O(5) quantum rotors on the pyrochlore lattice

Each site of the infinite pyrochlore lattice (corner-sharing tetrahedra) has a unit vector n with 5 components, whose squared angular momentum L² has levels l(l + 3). A site has 6 neighbours.
H = ½ Σ L_i² − 4 Σ_⟨ij⟩ n_i·n_j.
Bound the ground-state energy per site, e.

Bounds are rounded outwards (lower ones down, upper ones up). Gaps come from the printed bounds.

Write the coupling as −12n·γn, where the matrix γ has 1/6 on bonds. Then −1 ≤ γ ≤ 1, and dropping L² gives e ≥ −12. Next give each bond the share |γ_ij| of its ends' kinetic energy. Its ground state is rotation invariant, and there it is |γ_ij| times the pendulum L² − 24 cos θ, with cos θ = n_i·n_j, which is tridiagonal on the zonal harmonics C_l, since cos θ C_l = ((l + 3)C_(l+1) + l C_(l−1))/(2l + 3). Its off-diagonal entries are negative, so putting any positive numbers in place of the C_l bounds it by the least ratio of a row's value to its C_l. Successive ratios C_l/C_(l−1) = 0.526, 0.391, 0.297, 0.231, 0.185, 0.184, 1, 1, … give at least −12.64. The shares add up to ½ per site, so e ≥ −6.320.

Completing a square gives L_i² ≥ div F_i − F_i² for any tangent field F_i. For a matrix B = b(γ), let F_i be the part of (Bn)_i tangent to the sphere, and s = n_i·(Bn)_i. Then L_i² ≥ 4(B_ii − s) + s² − (Bn)_i², and s² − 4s ≥ −4. What is left of H is a quadratic form in unit vectors, which its extreme eigenvalue bounds, so
e ≥ 2 tr b − 2 − ½ max(b² + 24γ),
with the trace taken per site and the maximum over −1 ≤ γ ≤ 1. Closed walks give tr γ² = 6/6² = 1/6, tr γ³ = 12/6³ = 1/18, tr γ⁴ = 78/6⁴, tr γ⁵ = 300/6⁵ and tr γ⁶ = 1512/6⁶, while tr γ = 0.
b = 4.11 − 2.92γ has tr b = 4.11 and b² + 24γ = 16.8921 − 0.0024γ + 8.5264γ² ≤ 25.421, so e ≥ −6.491.
b = 4.89 − 2.8γ − 1.64γ² has tr b ≈ 4.61667 and b² + 24γ = 23.9121 − 3.384γ − 8.1992γ² + 9.184γ³ + 2.6896γ⁴ ≤ 24.208, so e ≥ −4.871.
b = 4.91 − 2.52γ − 1.27γ² − 0.77γ³ has tr b ≈ 4.65556 and b² + 24γ = 24.1081 − 0.7464γ − 6.121γ² − 1.1606γ³ + 5.4937γ⁴ + 1.9558γ⁵ + 0.5929γ⁶ ≤ 24.132, so e ≥ −4.755.
The spherical model's b = √(24 − 24γ) has tr b ≥ 4.7519 by Gauss quadrature, so e ≥ −4.497, which is the spin-wave energy less 2.

From above, independent rotors with |ψ|² = exp(κ cos θ) have ⟨cos θ⟩ = m(κ) = I_(5/2)(κ)/I_(3/2)(κ) and energy ½κm − 12m². At κ = 7.9, m = 0.7652 and e ≤ −4.003. The bound from a Jastrow state, |ψ|² = exp(−0.26 × potential energy), is only −1.050. If |ψ|² is the distribution of the directions of correlated Gaussian vectors, the bound is only −3.386.

The table collects the lower bounds, by the degree of b. Gaps to −4.003 are relative to the best trial state's |e|, 4.003.
method | e ≥ | gap | seconds
single bonds | −6.320 | 58% | –
degree 1 | −6.491 | 62% | 0.005
degree 2 | −4.871 | 22% | 0.008
degree 3 | −4.755 | 19% | 0.01
degree 5 | −4.550 | 14% | 0.02
degree 8 | −4.506 | 13% | 0.08
square root | −4.497 | 12% | 0.1
So −4.497 ≤ e ≤ −4.003. Second-order perturbation theory gives −(3 × 16)/20 ≈ −2.400, above a trial state. Spin waves give −12 + 2 × 4.752 ≈ −2.50, above a trial state.

With the coupling scaled, and the better lower bound's gap relative to the size of the upper bound:
factor | e ≥ (bonds) | e ≥ (square root) | e ≤ | state | gap
1/8 | −0.2130 | −0.0532 | −0.0354 | Jastrow | 50%
1/4 | −0.756 | −0.249 | −0.148 | Gaussian | 68%
1/2 | −2.35 | −1.28 | −0.91 | product | 41%
2 | −15.46 | −12.56 | −11.92 | product | 5.4%
4 | −35.43 | −31.00 | −30.17 | product | 2.8%
16 | −165.60 | −155.99 | −154.56 | product | 0.93%